Frustration among seven commuting Pauli strings on three qubits

Each site has a spin ½ with Pauli matrices X, Y, Z, and a string is a product of these. Using the relations among its commuting terms, find the lowest eigenvalue E₀ of
  (a) H = −3X₁Y₂ + 3X₁Y₃ − 5Y₂Y₃ − 4Z₁X₂X₃ + 4Y₁Z₂X₃ + 5Y₁X₂Z₃ − 3Z₁Z₂Z₃
  (b) H = −X₁Y₂ − X₁Y₃ − 2Y₂Y₃ − 2Z₁X₂X₃ − Y₁Z₂X₃ + 2Z₁Z₂Z₃ − 2Y₁X₂Z₃
  (c) H = −2Y₁Y₂ − 2Y₁Y₃ − Y₂Y₃ − 2X₁X₂X₃ + Z₁Z₂X₃ − 2X₁Z₂Z₃ + Z₁X₂Z₃

(a) Give each string the sign that H favours: g₁ = X₁Y₂, g₂ = −X₁Y₃, g₃ = Y₂Y₃, g₄ = Z₁X₂X₃, g₅ = −Y₁Z₂X₃, g₆ = −Y₁X₂Z₃, g₇ = Z₁Z₂Z₃. With the projectors uₖ = (1 − gₖ)/2,
  H = −27 + 6u₁ + 6u₂ + 10u₃ + 8u₄ + 8u₅ + 10u₆ + 6u₇.

Where a product is −1, at least one factor is −1. Among the frustrated products are
  g₁g₂g₃ = (−Y₂Y₃)(Y₂Y₃) = −1, so u₁ + u₂ + u₃ ≥ 1
  g₁g₆g₇ = (−Z₁Z₂Z₃)(Z₁Z₂Z₃) = −1, so u₁ + u₆ + u₇ ≥ 1
  g₂g₄g₆ = (Y₁X₂Z₃)(−Y₁X₂Z₃) = −1, so u₂ + u₄ + u₆ ≥ 1
  g₃g₄g₇ = (−Z₁Z₂Z₃)(Z₁Z₂Z₃) = −1, so u₃ + u₄ + u₇ ≥ 1
With weights 1, 5, 5 and 1 they add up to 6u₁ + 6u₂ + 2u₃ + 6u₄ + 10u₆ + 6u₇ ≥ 12. No coefficient exceeds H's, so E₀ ≥ −27 + 12 = −15.

The strings g₁, g₂ and g₄ are independent, so some state has g₁ = g₄ = 1, g₂ = −1. In it
  g₃ = −g₁g₂ = 1
  g₅ = g₁g₄ = 1
  g₆ = −g₂g₄ = 1
  g₇ = g₁g₂g₄ = −1
It pays for g₂ and g₇, and has energy −27 + 6 + 6 = −15. The bounds meet, so E₀ = −15.

(b) Let g₁ = X₁Y₂, g₂ = X₁Y₃, g₃ = Y₂Y₃, g₄ = Z₁X₂X₃, g₅ = Y₁Z₂X₃, g₆ = −Z₁Z₂Z₃, g₇ = Y₁X₂Z₃. Then
  H = −11 + 2u₁ + 2u₂ + 4u₃ + 4u₄ + 2u₅ + 4u₆ + 4u₇.

Among the frustrated products are
  g₁g₆g₇ = (−Y₁X₂Z₃)(Y₁X₂Z₃) = −1, so u₁ + u₆ + u₇ ≥ 1
  g₂g₄g₇ = (−Y₁X₂Z₃)(Y₁X₂Z₃) = −1, so u₂ + u₄ + u₇ ≥ 1
With weights 2 and 2 they add up to 2u₁ + 2u₂ + 2u₄ + 2u₆ + 4u₇ ≥ 4, so E₀ ≥ −11 + 4 = −7.

The strings g₁, g₂ and g₄ are independent, so some state has g₁ = g₂ = −1, g₄ = 1. In it
  g₃ = g₁g₂ = 1
  g₅ = −g₁g₄ = 1
  g₆ = g₁g₂g₄ = 1
  g₇ = −g₂g₄ = 1
It pays for g₁ and g₂, and has energy −11 + 2 + 2 = −7. The bounds meet, so E₀ = −7.

(c) Let g₁ = Y₁Y₂, g₂ = Y₁Y₃, g₃ = Y₂Y₃, g₄ = X₁X₂X₃, g₅ = −Z₁Z₂X₃, g₆ = X₁Z₂Z₃, g₇ = −Z₁X₂Z₃. Then
  H = −11 + 4u₁ + 4u₂ + 2u₃ + 4u₄ + 2u₅ + 4u₆ + 2u₇.

Among the frustrated products are
  g₁g₆g₇ = (Z₁X₂Z₃)(−Z₁X₂Z₃) = −1, so u₁ + u₆ + u₇ ≥ 1
  g₃g₄g₆ = (−X₁Z₂Z₃)(X₁Z₂Z₃) = −1, so u₃ + u₄ + u₆ ≥ 1
With weights 2 and 2 they add up to 2u₁ + 2u₃ + 2u₄ + 4u₆ + 2u₇ ≥ 4, so E₀ ≥ −11 + 4 = −7.

The strings g₁, g₂ and g₄ are independent, so some state has g₁ = g₂ = g₄ = 1. In it
  g₃ = g₁g₂ = 1
  g₅ = g₁g₄ = 1
  g₆ = −g₁g₂g₄ = −1
  g₇ = g₂g₄ = 1
It pays for g₆, and has energy −11 + 4 = −7. The bounds meet, so E₀ = −7.